Anticommuting sets for the XXZ model on an infinite comb

Each site has a spin ½ with Pauli matrices X, Y, Z, and a string is a product of these. H is the sum of h over all shifts of the site numbers by multiples of 2. Enclose the ground-state energy per cell, e₀, for
  (a) h = −X₁X₂ − Y₁Y₂ + 2X₁X₃ + 2Y₁Y₃ + 2Z₁Z₂ + 2Z₁Z₃
  (b) h = −X₁X₂ − Y₁Y₂ − X₁X₃ − Y₁Y₃ + Z₁Z₂ + Z₁Z₃
  (c) h = −X₁X₂ − Y₁Y₂ − 4X₁X₃ − 4Y₁Y₃ + Z₁Z₂ + Z₁Z₃

Bounds are rounded outwards (lower ones down, upper ones up). Percentages come from the rounded numbers as printed.

(a) Giving each term its own lowest eigenvalue, e₀ ≥ −10. After averaging the state over shifts, a string and its shifts have the same mean. These terms anticommute:
  X₁X₂ with Y₁Y₃, Z₁Z₃
  Y₁Y₂ with X₁X₃, Z₁Z₃
  X₁X₃ with Z₁Z₂, Y₃Y₄, Y₃Y₅, Z₃Z₄, Z₃Z₅
  Y₁Y₃ with Z₁Z₂, X₃X₄, X₃X₅, Z₃Z₄, Z₃Z₅
  Z₁Z₃ with X₃X₄, Y₃Y₄, X₃X₅, Y₃Y₅
A sum Σ aP of mutually anticommuting strings squares to Σ a², so it is at least −√(Σ a²). Splitting the terms into such groups,
  −Y₁Y₂ + 2Z₁Z₃ ≥ −√(1 + 4) = −√5
  2Y₁Y₃ + 2Z₃Z₄ + 2X₃X₅ ≥ −√(4 + 4 + 4) = −2√3
  −X₁X₂ ≥ −1
and e₀ ≥ −1 − 2√3 − √5 ≥ −6.7002.

Putting a = ⟨P⟩ gives Σ⟨P⟩² ≤ 1 on any such set. These inequalities can be added with weights, even where the sets overlap. The weighted sets
  3 × {Z₁Z₃, Y₃Y₄, X₃X₅}
  5 × {Y₁Y₃, X₃X₅, Z₃Z₄}
  3 × {Y₁Y₃, X₃X₄, Z₃Z₅}
add up to 3⟨X₁X₂⟩² + 3⟨Y₁Y₂⟩² + 8⟨X₁X₃⟩² + 8⟨Y₁Y₃⟩² + 5⟨Z₁Z₂⟩² + 6⟨Z₁Z₃⟩² ≤ 11. By Cauchy–Schwarz, with each squared coupling divided by its coefficient in that sum,
  ⟨h⟩² ≤ 11·(1/3 + 1/3 + 4/8 + 4/8 + 4/5 + 4/6) = 517/15,
so e₀ ≥ −5.8709.

For an upper bound, take these blocks side by side (unnormalized, with Z = 1 on ↑), repeated every four sites:
  |↑↓↓⟩ − 4|↓↑↓⟩ − |↓↓↑⟩ on sites 3, 5 and 6, with ⟨X₃⟩ = ⟨Y₃⟩ = ⟨X₅⟩ = ⟨Y₅⟩ = 0, ⟨Z₃⟩ = ⟨Z₃Z₅⟩ = ⟨Z₅Z₆⟩ = −8/9, ⟨Z₅⟩ = 7/9, ⟨X₃X₅⟩ = ⟨Y₃Y₅⟩ = −4/9, ⟨X₅X₆⟩ = ⟨Y₅Y₆⟩ = 4/9
  |↑⟩ on site 4, with ⟨X₄⟩ = ⟨Y₄⟩ = 0, ⟨Z₄⟩ = 1
A term's mean is the product of its parts' means in the blocks. The terms of h and of its shift by 2 give e₀ ≤ [−4/9 − 4/9 + 2·(−8/9) + 2·(7/9)·(−8/9) + 2·(−4/9) + 2·(−4/9) + 2·(−8/9) + 2·(−8/9)]/2 = −380/81 ≤ −4.6913.

Hence −5.8709 ≤ e₀ ≤ −4.6913, a gap of 25% of the trial energy's depth below the spectrum's mean (at 0). A ring of 12 sites gives −5.393 (uncertified).

(b) Term by term, e₀ ≥ −6. Grouping the terms,
  Z₁Z₂ − Y₁Y₃ ≥ −√(1 + 1) = −√2
  Z₁Z₃ − Y₃Y₄ − X₃X₅ ≥ −√(1 + 1 + 1) = −√3
  −X₁X₂ ≥ −1
and e₀ ≥ −1 − √2 − √3 ≥ −4.1463.

The weighted sets
  1 × {Z₁Z₃, Y₃Y₄, X₃X₅}
  1 × {Y₁Y₃, X₃X₅, Z₃Z₄}
  1 × {Y₁Y₃, X₃X₄, Z₃Z₅}
add up to ⟨X₁X₂⟩² + ⟨Y₁Y₂⟩² + 2⟨X₁X₃⟩² + 2⟨Y₁Y₃⟩² + ⟨Z₁Z₂⟩² + 2⟨Z₁Z₃⟩² ≤ 3. By Cauchy–Schwarz,
  ⟨h⟩² ≤ 3·(1 + 1 + 1/2 + 1/2 + 1 + 1/2) = 27/2,
so e₀ ≥ −3√6/2 ≥ −3.6743.

For an upper bound, take the uniform mixture with X₁X₂ = Y₁Y₂ = 1, repeated every two sites. Only products of the fixed strings have nonzero means, so ⟨X₁X₃⟩ = ⟨Y₁Y₃⟩ = ⟨Z₁Z₃⟩ = 0, ⟨Z₁Z₂⟩ = −1. This gives ⟨h⟩ = −1 − 1 − 1 = −3.

Hence −3.6743 ≤ e₀ ≤ −3, a gap of 22% of the trial energy's depth below the spectrum's mean (at 0). A ring of 12 sites gives −3.442.

(c) Term by term, e₀ ≥ −12. Grouping the terms,
  −Y₁Y₂ + Z₁Z₃ ≥ −√(1 + 1) = −√2
  −4Y₁Y₃ + Z₃Z₄ − 4X₃X₅ ≥ −√(16 + 1 + 16) = −√33
  −X₁X₂ ≥ −1
and e₀ ≥ −1 − √2 − √33 ≥ −8.1588.

The weighted sets
  1 × {Z₁Z₃, Y₃Y₄, X₃X₅}
  3 × {Y₁Y₃, X₃X₅, Z₃Z₄}
  1 × {Y₁Y₃, X₃X₄, Z₃Z₅}
add up to ⟨X₁X₂⟩² + ⟨Y₁Y₂⟩² + 4⟨X₁X₃⟩² + 4⟨Y₁Y₃⟩² + 3⟨Z₁Z₂⟩² + 2⟨Z₁Z₃⟩² ≤ 5. By Cauchy–Schwarz,
  ⟨h⟩² ≤ 5·(1 + 1 + 16/4 + 16/4 + 1/3 + 1/2) = 325/6,
so e₀ ≥ −5√78/6 ≥ −7.3599.

For an upper bound, take these blocks side by side, repeated every four sites:
  2|↑↑↑⟩ − 3|↑↑↓⟩ − 5|↑↓↑⟩ + 4|↑↓↓⟩ − 4|↓↑↑⟩ + 5|↓↑↓⟩ + 3|↓↓↑⟩ − 2|↓↓↓⟩ on sites 3, 5 and 6, with ⟨X₃⟩ = −23/27, ⟨Y₃⟩ = ⟨Z₃⟩ = ⟨Y₅⟩ = ⟨Z₅⟩ = 0, ⟨X₅⟩ = −22/27, ⟨X₃X₅⟩ = 26/27, ⟨Y₃Y₅⟩ = 14/27, ⟨Z₃Z₅⟩ = −14/27, ⟨X₅X₆⟩ = 23/27, ⟨Y₅Y₆⟩ = 7/27, ⟨Z₅Z₆⟩ = −7/27
  |↑⟩ − |↓⟩ on site 4, with ⟨X₄⟩ = −1, ⟨Y₄⟩ = ⟨Z₄⟩ = 0
The terms of h and of its shift by 2 give e₀ ≤ [−23/27 − 7/27 − 4·(−22/27)·(−23/27) − 7/27 − (−23/27)·(−1) − 4·(26/27) − 4·(14/27) − 14/27]/2 = −4171/729 ≤ −5.7215.

Hence −7.3599 ≤ e₀ ≤ −5.7215, a gap of 29% of the trial energy's depth below the spectrum's mean (at 0). A ring of 12 sites gives −6.561.